Ranking 4 shapes of H₆⁵⁺

Shape I: Sites 1–6 are fixed in the xy plane at (0,1), (1,0), (1,1), (1,2), (2,1) and (3,1), in units of 1.6.
Shape II: Sites 1–6 are fixed in the xy plane at (0,0), (1,0), (1,1), (2,1), (3,0) and (3,1), in units of 1.6.
Shape III: Sites 1–6 are fixed in the xy plane at (0,0), (1,0), (1,1), (2,1), (2,2) and (3,1), in units of 1.6.
Shape IV: Sites 1–6 are fixed in the xy plane at (0,2), (1,0), (1,1), (1,2), (2,2) and (3,2), in units of 1.6.
Each site holds a proton. An electron in ℝ³ has H = −½Δ − Σ Zᵢ/rᵢ in atomic units, Zᵢ being the 6 charges and rᵢ its distances to them. How do I, II, III and IV rank by the ground energy E, and by E + U with the nuclear repulsion U?

Bounds are rounded outwards (lower ones down, upper ones up). Differences and the percentage come from the printed bounds.

First, each one's point group, its repulsion, and the upper bound from an atomic orbital exp(−Zᵢrᵢ) on the best site:
I (C₂v): U = 5/1.6 + 4/√5.12 + 3/3.2 + 2/√12.8 + 1/4.8 is in [6.5976, 6.5977]. Site 3 feels the potential 4/1.6 + 1/3.2 ≈ 2.81, and gives E ≤ −3.04.
II (Cs): U = 5/1.6 + 3/√5.12 + 2/3.2 + 3/√12.8 + 1/4.8 + 1/√25.6 is in [6.3203, 6.3204]. Site 4 feels the potential 2/1.6 + 2/2.26 + 1/3.58 ≈ 2.41, and gives E ≤ −2.74.
III (Cs): U = 5/1.6 + 4/√5.12 + 1/3.2 + 3/√12.8 + 1/√20.48 + 1/√25.6 is in [6.4624, 6.4625]. Site 4 feels the potential 3/1.6 + 1/2.26 + 1/3.58 ≈ 2.60, and gives E ≤ −2.88.
IV (Cs): U = 5/1.6 + 2/√5.12 + 3/3.2 + 3/√12.8 + 1/√20.48 + 1/4.8 is in [6.2142, 6.2143]. Site 4 feels the potential 3/1.6 + 2/3.2 ≈ 2.50, and gives E ≤ −2.79.

By Lieb's monotonicity theorem, E can't fall if none of the 15 distances shrinks. No matching of equal nuclei does that for any two of I, II, III and IV.

Write E = −k²/2. Relative to −½Δ + k²/2, each k/rᵢ has the eigenvalue 1/n on the nth shell of Sturmians (hydrogen orbitals with exponent k) about its site. Raising these to 1/(N+1) past shell N can only strengthen the attraction, and dropping them only weaken it, so finite matrices enclose E (Birman–Schwinger). The table has these enclosures, and how many of the 6 pairs they order.
N | I | II | III | IV | by E | by E+U | time
2 | [−3.96, −2.09] | [−3.90, −1.93] | [−3.93, −2.01] | [−3.91, −1.94] | 0 | 0 | 0.2 s
4 | [−3.33, −3.02] | [−3.13, −2.74] | [−3.23, −2.87] | [−3.18, −2.78] | 0 | 0 | 0.2 s
6 | [−3.277, −3.220] | [−3.057, −2.983] | [−3.166, −3.096] | [−3.105, −3.037] | 4 | 3 | 0.6 s
8 | [−3.268, −3.248] | [−3.045, −3.020] | [−3.155, −3.132] | [−3.094, −3.070] | 6 | 5 | 2.5 s
10 | [−3.2645, −3.2551] | [−3.041, −3.029] | [−3.151, −3.140] | [−3.090, −3.078] | 6 | 6 | 8.0 s

With the best bounds above, the differences in E are III − I in [0.104, 0.125], IV − III in [0.050, 0.073] and II − IV in [0.037, 0.061]. So I < III < IV < II. The widest enclosure is 5.6% of the least difference between I and II, 0.2141. Despite a smaller U, IV binds the electron better than II. The differences in E + U are II − IV in [0.143, 0.168], III − II in [0.020, 0.044] and I − III in [0.010, 0.032]. So IV < II < III < I.